Bound states of a waveguide junction with four leads

· · ↑ · A · B · ·
· · C D E F G H I
· · J · K · · · ·
· · L M N O P · ·
↑ · Q · · ↓ · · ·
R S T · · · · · ·
↓ · U · · · · · ·

The lettered columns are 3, 3, 1, 1, 3, 3, 2, 2 and 3 wide, and the rows, from the top, 1, 3, 3, 1, 1, 3 and 3 high. Each arrow continues its row or column to infinity. With hard walls, bound the eigenvalues λₙ of −∇² below the continuum.

Bounds are rounded outwards (lower ones down, upper ones up). Gaps and binding energies come from the printed numbers.

The leads are 1 and 3 wide, so the continuum's edge is π²/9 = 1.096623. Hersch's method gives each shared border its own number p, and adds p∫ψ² over that border to the energy on one side and −p∫ψ² on the other, which changes nothing in total. Each piece then separates into intervals with these Robin coefficients at their ends (∞ at walls), and λ₁ is at least the lowest piece's level. The table gives each interval's two coefficients and its ground state, with rounded constants and coordinates measured within the piece, and adds up the exact levels, each rounded down.

piece | x ends: ground state | y ends: ground state | level ≥
A | (∞, ∞): sin(πx/3) | (−1.1, ∞): sinh(0.553(1−y)) | 1.096 − 0.307 = 0.789
B | (∞, ∞): sin(πx/2) | (−1.5, ∞): sinh(1.29(1−y)) | 2.467 − 1.659 = 0.808
C | (∞, −1): x | (3, 3.03): sin(0.862(3−y) + 0.28) | 0.742
D | (1, −0.7): sinh(0.604x + 0.70) | (∞, ∞): sin(πy/3) | −0.365 + 1.096 = 0.731
E | (0.7, 0.6): cos(0.568x − 0.89) | (0.6, 1.1): sin(0.613(3−y) + 0.51) | 0.322 + 0.375 = 0.697
F | (−0.6, 0.3): cosh(0.611(3−x) + 0.54) | (∞, ∞): sin(πy/3) | −0.373 + 1.096 = 0.723
G | (−0.3, 0.6): sinh(0.158(2−x) + 0.27) | (∞, 1.5): sin(0.872y) | −0.026 + 0.759 = 0.733
H | (−0.6, 0.6): exp(−0.6x) | (∞, ∞): sin(πy/3) | −0.360 + 1.096 = 0.736
I | (−0.6, ∞): sinh(0.560(3−x)) | (∞, ∞): sin(πy/3) | −0.314 + 1.096 = 0.782
J | (∞, ∞): sin(πx) | (−2.9, −3): cosh(3.00y − 2.0) | 9.869 − 9.001 = 0.868
K | (∞, ∞): sin(πx/3) | (0.9, −0.6): sinh(0.593y + 0.79) | 1.096 − 0.352 = 0.744
L | (∞, −1.8): sinh(1.68x) | (3, 2.9): sin(1.97y + 0.58) | −2.819 + 3.864 = 1.045
M | (1.8, −3): cosh(3.00x + 0.69) | (∞, ∞): sin(πy) | −9.023 + 9.869 = 0.846
N | (3, 1.6): sin(0.805x + 0.26) | (∞, −0.9): sin(0.542y) | 0.647 + 0.294 = 0.941
O | (−1.6, 3): sinh(1.60(3−x) + 0.59) | (0.62, ∞): sin(1.89(1−y)) | −2.560 + 3.564 = 1.004
P | (−3, ∞): sinh(3.00(2−x)) | (∞, ∞): sin(πy) | −9.000 + 9.869 = 0.869
Q | (∞, ∞): sin(πx) | (1.6, −3): cosh(3.00y + 0.59) | 9.869 − 9.028 = 0.841
R | (∞, 0.2): sin(0.627x) | (0.62, 0.62): cos(0.558y − 0.84) | 0.392 + 0.311 = 0.703
S | (−0.2, −0.5): cosh(0.572x − 0.37) | (∞, ∞): sin(πy/3) | −0.328 + 1.096 = 0.768
T | (0.5, ∞): sin(1.84(1−x)) | (3, −1.6): sinh(1.60y + 0.59) | 3.373 − 2.560 = 0.813
U | (∞, ∞): sin(πx) | (∞, −3): sinh(3.00y) | 9.869 − 9.000 = 0.869

The leads at O and R, with p = −0.62, have π²/9 − 0.62² ≥ 0.712 and the lead at C, with p = −3.03, has π² − 3.03² ≥ 0.688. So λ₁ ≥ 0.688.

Cutting off a lead 1.5 widths down with a Robin wall of coefficient κ leaves a tail that costs at least its threshold minus κ². So λₙ is at least the smaller of that and the cut region's n-th level, which finite elements bound by Lehmann–Goerisch. The same functions, with tails that decay at the rate κ, give upper bounds. Binding is the edge minus the upper bound.

n | widest lead's κ | lower | upper | binding/edge | gap/binding
1 | 0.5648 | 0.777450 | 0.777496 | 29.1% | 0.014%
2 | 0.4591 | 0.885738 | 0.885760 | 19.2% | 0.010%
3 | 0.09768 | 1.087017 | 1.087069 | 0.87% | 0.54%

Neumann cuts at the arrows' tails (Robin ones in narrower leads) leave level 4 at or above 1.401, so exactly three levels lie below the edge. The maps give the trial probabilities in percent (uncertified), with the sign of ψ, or ± where both signs matter.

n = 1, with under 1% in the leads:
 ·  ·  ·  ·  2  · <1  ·  ·
 ·  ·  1  5 70 11  1 <1 <1
 ·  · <1  · 10  ·  ·  ·  ·
 ·  · <1 <1 <1 <1 <1  ·  ·
 ·  · <1  ·  ·  ·  ·  ·  ·
<1 <1 <1  ·  ·  ·  ·  ·  ·
 ·  · <1  ·  ·  ·  ·  ·  ·

n = 2, with 23% in the leads:
  ·   ·   ·   ·  <1   ·  <1   ·   ·
  ·   ·  <1  <1  <1  <1  <1  <1  <1
  ·   ·  <1   ·  <1   ·   ·   ·   ·
  ·   ·  <1  <1  <1  <1  <1   ·   ·
  ·   ·  <1   ·   ·   ·   ·   ·   ·
+61 +16  <1   ·   ·   ·   ·   ·   ·
  ·   ·  <1   ·   ·   ·   ·   ·   ·

n = 3, with under 1% in the leads:
  ·   ·   ·   ·  <1   ·  +1   ·   ·
  ·   ·  <1  <1  −2 +19 +45 +25  +7
  ·   ·  <1   ·  −1   ·   ·   ·   ·
  ·   ·  <1  <1  <1  <1  <1   ·   ·
  ·   ·  <1   ·   ·   ·   ·   ·   ·
 <1  <1  <1   ·   ·   ·   ·   ·   ·
  ·   ·  <1   ·   ·   ·   ·   ·   ·